Density-matrix bounds for H₂NBO as the B–O bond stretches, (8e, 7o)

The model geometry is planar C2v, with these bond lengths in Å: B–O 1.21; B–N 1.39; each N–H 1.01. Angles: O–B–N 180°, H1–N–B 122°. From there B–O is set to r = 1, 1.21, 1.5, 1.8, 2.1, 2.4 and 3 Å, the pieces moving rigidly. At each point H is the Coulomb Hamiltonian of 8 electrons in the 7 natural orbitals of a ¹A₁ CASSCF/def2-SVP solution, with 7 inner orbitals (6 a₁, 1 b₂) kept full. This finite model is defined by its integrals in double precision, and its lower bounds say nothing about the continuum.

Orbitals at 1.21 Å (C2v labels; main atomic weights):
1 (b₁): N 2pπ
2 (a₁): σ(B–O); O 2p 70%, B 2p 13%
3 (b₁): π(B–O); O 2p 80%, B 2p 17%
4 (b₂): in-plane π(B–O); O 2p 75%, B 2p 23%
5 (b₂): in-plane π*(B–O); B 2p 61%, O 2p 21%, non-valence 16%
6 (b₁): π*(B–O, B–N); B 2p 56%, O 2p 16%, non-valence 22%
7 (a₁): σ*(B–O); B 2s 39%, O 2s 13%, B 2p 13%, non-valence 22%

E(r) is H's lowest singlet eigenvalue, in millihartree (mEh) from −155.123 hartree. The correlation energy will mean its depth below the restricted Hartree–Fock solution of H that is reached from Φ, the closed-shell determinant of these orbitals with most weight in that state. How do the lower bounds hold up along this path, and do MP2 or coupled cluster fall below them?

Energy bounds are rounded outwards (lower ones down, upper ones up), and MP2, CCSD and CCSD(T) energies towards E. The bounds' gaps, and the percentages that follow, come from the printed numbers.

⟨H⟩ is linear in the one- and two-electron density matrices (the moments), so its minimum under conditions that every state obeys is a lower bound, here certified in interval arithmetic. The minimizing moments are called the optimum. With annihilators a, occupations n = a†a and their total N, ⟨B†B⟩ ≥ 0 for any linear combination B of monomials aa (D), a†a† (Q) or a†a (G). For aaa (T1) or a†aa (T2), the three-electron terms cancel in ⟨B†B + BB†⟩ ≥ 0. The moments are spin-invariant, and obey the sum rules ⟨X(N − 8)⟩ = ⟨XS_z⟩ = 0 for X = 1 or a†a.

Full CI gives the trial state Ψ (¹A₁), which is numerically exact, so the gaps below are the lower bounds' own slack.
r | natural occupations | weight of Φ | correlation energy | E ≤
1 Å | 2.00 1.99 1.98 1.97 0.03 0.02 0.01 | 0.97 | 91.4 | 15.422
1.21 Å | 2.00 1.98 1.97 1.96 0.04 0.03 0.02 | 0.95 | 112 | −111.764
1.5 Å | 2.00 1.96 1.96 1.94 0.06 0.04 0.04 | 0.93 | 139 | −39.234
1.8 Å | 2.00 1.95 1.91 1.91 0.09 0.09 0.05 | 0.89 | 155 | 77.592
2.1 Å | 2.00 1.96 1.86 1.83 0.17 0.14 0.04 | 0.84 | 138 | 169.22
2.4 Å | 2.00 1.98 1.65 1.60 0.39 0.36 0.01 | 0.66 | 106 | 223.04
3 Å | 2.00 1.99 1.24 1.13 0.87 0.76 0.01 | 0.31 | 99.7 | 253.228

Lower bounds, with each gap as a share of the correlation energy:
r | DQ | DQG | DQG+T1 | DQG+T1+T2
1 Å | −402 (457%) | 13.462 (2.1%) | 13.965 (1.6%) | 15.190 (0.25%)
1.21 Å | −664 (493%) | −114.87 (2.8%) | −114.10 (2.1%) | −112.196 (0.39%)
1.5 Å | −789 (539%) | −44.77 (4.0%) | −43.45 (3.0%) | −40.159 (0.67%)
1.8 Å | −828 (584%) | 67.79 (6.3%) | 70.64 (4.5%) | 75.853 (1.1%)
2.1 Å | −812 (711%) | 153.49 (11%) | 160.13 (6.6%) | 166.45 (2.0%)
2.4 Å | −668 (841%) | 208.17 (14%) | 214.87 (7.7%) | 219.22 (3.6%)
3 Å | −741 (997%) | 247.80 (5.4%) | 250.22 (3.0%) | 252.462 (0.77%)
mean seconds | 0.03 | 0.06 | 0.1 | 0.5

Next is the DQG optimum, uncertified. An eigenvalue is the least value of a condition's mean square over B with coefficients of norm 1 (– if above −10⁻⁵).
r | DQG gap | largest difference from Ψ's occupations | T1 eigenvalue | T2 eigenvalue | gap closed by T1
1 Å | 1.960 | 0.0015 | −0.00092 | −0.0012 | 26%
1.21 Å | 3.106 | 0.0033 | −0.0015 | −0.0021 | 25%
1.5 Å | 5.536 | 0.0074 | −0.0039 | −0.0056 | 24%
1.8 Å | 9.802 | 0.016 | −0.0095 | −0.015 | 29%
2.1 Å | 15.73 | 0.028 | −0.024 | −0.031 | 42%
2.4 Å | 14.87 | 0.045 | −0.039 | −0.058 | 45%
3 Å | 5.428 | 0.10 | −0.060 | −0.096 | 45%

At 1.21 Å, Ψ has the leading weights |2222000⟩ 0.954, |2211110⟩ 0.012, |2220200⟩ 0.0089 (digits are occupations of that point's natural orbitals, in order). The DQG optimum violates T1, for example on orbitals 2 [σ(B–O)], 3 [π(B–O)] and 7 [σ*(B–O)]. Take B₁ = a₇↑a₃↓a₃↑ and B₂ = a₇↑a₂↓a₂↑ (braces are anticommutators).
rounded mean of | Ψ | DQG
{B₁†, B₁} = n₃↑n₃↓n₇↑ + (1−n₃↑)(1−n₃↓)(1−n₇↑) = 1 − n₃↑ − n₃↓ − n₇↑ + n₃↑n₃↓ + n₃↑n₇↑ + n₃↓n₇↑ | 0.0140 | 0.0140
{B₂†, B₂} = n₂↑n₂↓n₇↑ + (1−n₂↑)(1−n₂↓)(1−n₇↑) | 0.0007 | −0.0002
{B₁†, B₂} = [n₇↑ + (1−n₇↑)]a†₃↑a†₃↓a₂↓a₂↑ = a†₃↑a†₃↓a₂↓a₂↑ | 0.0018 | 0.0029
The last column's −0.0002 for B₂ is already impossible, and the cross term makes it worse. For B = B₁ − 3B₂, ⟨B†B + BB†⟩ = 0.0140 − 9×0.0002 − 6×0.0029 = −0.0052, against 0.0095 in Ψ. Alone, this 2×2 block gives E ≥ −114.80, closing 2.3% of the gap.

That optimum also violates T2, for example on orbitals 2 [σ(B–O)], 3 [π(B–O)], 5 [in-plane π*(B–O)], 6 [π*(B–O, B–N)] and 7 [σ*(B–O)]. Take B₁ = a†₅↓a₇↑a₂↑ and B₂ = a†₅↓a₆↑a₃↑.
rounded mean of | Ψ | DQG
{B₁†, B₁} = n₂↑(1−n₅↓)n₇↑ + (1−n₂↑)n₅↓(1−n₇↑) = n₅↓ − n₂↑n₅↓ + n₂↑n₇↑ − n₅↓n₇↑ | 0.0008 | 0.0002
{B₂†, B₂} = n₃↑(1−n₅↓)n₆↑ + (1−n₃↑)n₅↓(1−n₆↑) | 0.0008 | 0.0002
{B₁†, B₂} = [(1−n₅↓) + n₅↓]a†₂↑a†₇↑a₆↑a₃↑ = a†₂↑a†₇↑a₆↑a₃↑ | −0.0004 | −0.0007
In the last column the cross term's size exceeds the Cauchy–Schwarz limit √(0.0002×0.0002) = 0.0002. For B = B₁ + B₂, ⟨B†B + BB†⟩ = 0.0002 + 0.0002 − 2×0.0007 = −0.0010, against 0.0008 in Ψ. Alone, this 2×2 block gives E ≥ −114.84, closing 1.0% of the gap.

At 2.1 Å, where the DQG gap is largest in mEh, Ψ has the leading weights |2222000⟩ 0.839, |2211110⟩ 0.049, |2220200⟩ 0.037. The DQG optimum violates T2, for example on orbitals 3 [in-plane π(B–O)], 4 [σ(B–O)], 5 [σ*(B–O)] and 6 [in-plane π*(B–O)]. Take B₁ = a†₃↓a₄↑a₃↑ and B₂ = a†₅↓a₆↑a₃↑.
rounded mean of | Ψ | DQG
{B₁†, B₁} = n₃↑(1−n₃↓)n₄↑ + (1−n₃↑)n₃↓(1−n₄↑) = n₃↓ − n₃↑n₃↓ + n₃↑n₄↑ − n₃↓n₄↑ | 0.012 | 0.009
{B₂†, B₂} = n₃↑(1−n₅↓)n₆↑ + (1−n₃↑)n₅↓(1−n₆↑) | 0.006 | −0.001
{B₁†, B₂} = [n₃↑ + (1−n₃↑)]a†₄↑a†₅↓a₆↑a₃↓ = a†₄↑a†₅↓a₆↑a₃↓ | −0.005 | −0.009
The last column's −0.001 for B₂ is already impossible, and the cross term makes it worse. For B = B₁ + B₂, ⟨B†B + BB†⟩ = 0.009 − 0.001 − 2×0.009 = −0.010, against 0.008 in Ψ. Alone, this 2×2 block gives E ≥ 153.87, closing 2.4% of the gap.

That optimum also violates T1, for example on orbitals 3 [in-plane π(B–O)], 4 [σ(B–O)] and 6 [in-plane π*(B–O)]. Take B₁ = a₆↑a₄↓a₄↑ and B₂ = a₆↑a₃↓a₃↑.
rounded mean of | Ψ | DQG
{B₁†, B₁} = n₄↑n₄↓n₆↑ + (1−n₄↑)(1−n₄↓)(1−n₆↑) = 1 − n₄↑ − n₄↓ − n₆↑ + n₄↑n₄↓ + n₄↑n₆↑ + n₄↓n₆↑ | 0.071 | 0.084
{B₂†, B₂} = n₃↑n₃↓n₆↑ + (1−n₃↑)(1−n₃↓)(1−n₆↑) | 0.006 | −0.001
{B₁†, B₂} = [n₆↑ + (1−n₆↑)]a†₄↑a†₄↓a₃↓a₃↑ = a†₄↑a†₄↓a₃↓a₃↑ | 0.019 | 0.021
The last column's −0.001 for B₂ is already impossible, and the cross term makes it worse. For B = B₁ − 3B₂, ⟨B†B + BB†⟩ = 0.084 − 9×0.001 − 6×0.021 = −0.051, against 0.011 in Ψ. Alone, this 2×2 block gives E ≥ 153.77, closing 1.8% of the gap.

At 3 Å, Ψ has the leading weights |2222000⟩ 0.312, |2211110⟩ 0.223, |2220200⟩ 0.194. The DQG optimum violates T1, for example on orbitals 3 [σ(B–O)], 4 [in-plane π(B–O)], 5 [in-plane π*(B–O)] and 6 [σ*(B–O)]. Take B₁ = a₅↓a₄↑a₃↑ and B₂ = a₆↓a₆↑a₃↑.
rounded mean of | Ψ | DQG
{B₁†, B₁} = n₃↑n₄↑n₅↓ + (1−n₃↑)(1−n₄↑)(1−n₅↓) = 1 − n₃↑ − n₄↑ − n₅↓ + n₃↑n₄↑ + n₃↑n₅↓ + n₄↑n₅↓ | 0.027 | −0.003
{B₂†, B₂} = n₃↑n₆↑n₆↓ + (1−n₃↑)(1−n₆↑)(1−n₆↓) | 0.001 | −0.007
{B₁†, B₂} = [n₃↑ + (1−n₃↑)]a†₄↑a†₅↓a₆↓a₆↑ = a†₄↑a†₅↓a₆↓a₆↑ | 0.001 | −0.030
The last column's −0.007 for B₂ is already impossible, and the cross term makes it worse. For B = B₁ + B₂, ⟨B†B + BB†⟩ = −0.003 − 0.007 − 2×0.030 = −0.070, against 0.030 in Ψ. Alone, this 2×2 block, the better of two tried, gives E ≥ 248.03, closing 4.2% of the gap.

MP2, CCSD (iterated from the CISD amplitudes) and CCSD(T) are floating-point values for the same H, on the restricted Hartree–Fock solution that Φ relaxes to. A value below a lower bound is marked with the first rung that shows it. A – means that the method was not run, the reference being too poor, or did not converge. A ? means that the printed bounds do not decide. Unmarked values lie above E.
r | HOMO–LUMO gap (hartree) | MP2 | CCSD | CCSD(T)
1 Å | 1.15 | 19.7 | 15.89 | 15.81
1.21 Å | 1.00 | −110.27 | −110.65 | −110.99
1.5 Å | 0.81 | −44.2 < DQG+T1 | −36.2 | −37.78
1.8 Å | 0.65 | 83.8 | 83.9 | 78.91
2.1 Å | 0.56 | 231.3 | 176.6 | 168.36 ?
2.4 Å | 0.48 | 299.4 | 226.6 | 222.43 ?
3 Å | 0.45 | 335.9 | – | –
MP2 is below this H's exact energy at 1.5 Å, by at least −40.159 − (−44.2) = 4.041 mEh (2.9% of the correlation energy).

One point's lower bound and another's upper bound enclose E(3 Å) − E(1.21 Å), which the trial energies put at 364.992.
conditions | at least | at most | width over that
DQG | 247.80 − (−111.764) = 359.564 | 253.228 − (−114.87) = 368.098 | 2.3%
DQG+T1 | 250.22 − (−111.764) = 361.984 | 253.228 − (−114.10) = 367.328 | 1.5%
DQG+T1+T2 | 252.462 − (−111.764) = 364.226 | 253.228 − (−112.196) = 365.424 | 0.33%
DQG proves that 1.21 Å is the lowest of these points in this orbital space, whereas DQ cannot rule out 1 Å, 1.5 Å, 1.8 Å, 2.1 Å, 2.4 Å or 3 Å.